Testing seven moments of three qubits

X, Y, Z are Pauli matrices. Does any state have these means?
  (a) ⟨Z₁⟩ = −0.2, ⟨Z₂⟩ = 0.2, ⟨Z₃⟩ = −0.8, ⟨X₂X₃⟩ = −0.4, ⟨Y₂Y₃⟩ = 0.5, ⟨Z₁Z₃⟩ = 0, ⟨Z₁X₂X₃⟩ = 0.4
  (b) ⟨Z₁⟩ = 0.4, ⟨Z₂⟩ = 0.2, ⟨Z₃⟩ = 0.2, ⟨X₂X₃⟩ = −0.4, ⟨Y₂Y₃⟩ = 0.1, ⟨Z₁Z₃⟩ = 1, ⟨Z₁X₂X₃⟩ = 0
  (c) ⟨Z₁⟩ = 0, ⟨Z₂⟩ = −0.4, ⟨Z₃⟩ = 0.3, ⟨X₂X₃⟩ = −0.2, ⟨Y₂Y₃⟩ = −0.7, ⟨Z₁Z₃⟩ = 0.4, ⟨Z₁X₂X₃⟩ = 0.6
  (d) ⟨Z₁⟩ = 0.1, ⟨Z₂⟩ = 0.7, ⟨Z₃⟩ = −0.6, ⟨X₂X₃⟩ = 0.1, ⟨Y₂Y₃⟩ = 0.5, ⟨Z₁Z₃⟩ = 0.1, ⟨Z₁X₂X₃⟩ = 0.5

(a) For A = x₁ + x₂·Z₁ + x₃·X₂X₃ + x₄·iY₂X₃ + x₅·Z₃ with real x, every state has ⟨A†A⟩ = xᵀMx ≥ 0. Here Mᵢⱼ is the real part of ⟨Oᵢ†Oⱼ⟩, for the operators O in A:
  M₁₁ = 1; M₁₂ = ⟨Z₁⟩; M₁₃ = ⟨X₂X₃⟩; M₁₄ = 0; M₁₅ = ⟨Z₃⟩
  M₂₂ = 1; M₂₃ = ⟨Z₁X₂X₃⟩; M₂₄ = 0; M₂₅ = ⟨Z₁Z₃⟩
  M₃₃ = 1; M₃₄ = −⟨Z₂⟩; M₃₅ = 0
  M₄₄ = 1; M₄₅ = −⟨Y₂Y₃⟩
  M₅₅ = 1
With the given numbers, M = [[1, −0.2, −0.4, 0, −0.8], [−0.2, 1, 0.4, 0, 0], [−0.4, 0.4, 1, −0.2, 0], [0, 0, −0.2, 1, −0.5], [−0.8, 0, 0, −0.5, 1]]. No principal 2 × 2 minor is negative. Completing squares,
  10xᵀMx = (2/5)(−x₁ + 5x₂ + 2x₃)² + (4/15)(6x₁ − 2x₃ − 5x₅)² + (1/10)(−2x₃ + 10x₄ − 5x₅)² + (1/30)(−22x₃ + 5x₅)² − (46/5)x₃².

The squared forms are independent, so a negative coefficient makes xᵀMx negative for some x, and no state has these means. For example, A = 2 + X₂X₃ + iY₂X₃ + 2Z₃ demands 10 + 4⟨X₂X₃⟩ + 8⟨Z₃⟩ − 2⟨Z₂⟩ − 4⟨Y₂Y₃⟩ ≥ 0, but 10 + 4·(−0.4) + 8·(−0.8) − 2·0.2 − 4·0.5 = −0.4.

(b) With the given numbers, M = [[1, 0.4, −0.4, 0, 0.2], [0.4, 1, 0, 0, 1], [−0.4, 0, 1, −0.2, 0], [0, 0, −0.2, 1, −0.1], [0.2, 1, 0, −0.1, 1]]. Completing squares,
  10xᵀMx = (2/5)(2x₁ + 5x₂ + 5x₅)² + (2/5)(−2x₁ + 5x₃ − x₄)² + (2/85)(17x₁ − 2x₄ − 5x₅)² + (1/68680)(808x₄ − 105x₅)² − (605/808)x₅².

No state has these means: A = 1 − 3Z₁ + 3Z₃ demands 19 − 6⟨Z₁⟩ + 6⟨Z₃⟩ − 18⟨Z₁Z₃⟩ ≥ 0, but 19 − 6·0.4 + 6·0.2 − 18 = −0.2.

(c) With the given numbers, M = [[1, 0, −0.2, 0, 0.3], [0, 1, 0.6, 0, 0.4], [−0.2, 0.6, 1, 0.4, 0], [0, 0, 0.4, 1, 0.7], [0.3, 0.4, 0, 0.7, 1]]. Completing squares,
  10xᵀMx = (2/5)(5x₂ + 3x₃ + 2x₅)² + (1/10)(10x₁ − 2x₃ + 3x₅)² + (1/10)(4x₃ + 10x₄ + 7x₅)² + (1/65)(−23x₃ + 13x₅)² − (243/65)x₃².

No state has these means: A = Z₁ − X₂X₃ + iY₂X₃ − Z₃ demands 4 − 2⟨Z₁X₂X₃⟩ − 2⟨Z₁Z₃⟩ + 2⟨Z₂⟩ + 2⟨Y₂Y₃⟩ ≥ 0, but 4 − 2·0.6 − 2·0.4 + 2·(−0.4) + 2·(−0.7) = −0.2.

(d) With the given numbers, M = [[1, 0.1, 0.1, 0, −0.6], [0.1, 1, 0.5, 0, 0.1], [0.1, 0.5, 1, −0.7, 0], [0, 0, −0.7, 1, −0.5], [−0.6, 0.1, 0, −0.5, 1]]. Completing squares,
  10xᵀMx = (1/10)(−7x₃ + 10x₄ − 5x₅)² + (1/10)(10x₁ + x₂ + x₃ − 6x₅)² + (1/390)(16x₂ − 29x₃ + 39x₅)² + (1/56238)(721x₂ + 475x₃)² − (4212/3605)x₃².

No state has these means: A = 1 − Z₁ + 2X₂X₃ + 2iY₂X₃ + 2Z₃ demands 14 − 2⟨Z₁⟩ + 4⟨X₂X₃⟩ + 4⟨Z₃⟩ − 4⟨Z₁X₂X₃⟩ − 4⟨Z₁Z₃⟩ − 8⟨Z₂⟩ − 8⟨Y₂Y₃⟩ ≥ 0, but 14 − 2·0.1 + 4·0.1 + 4·(−0.6) − 4·0.5 − 4·0.1 − 8·0.7 − 8·0.5 = −0.2.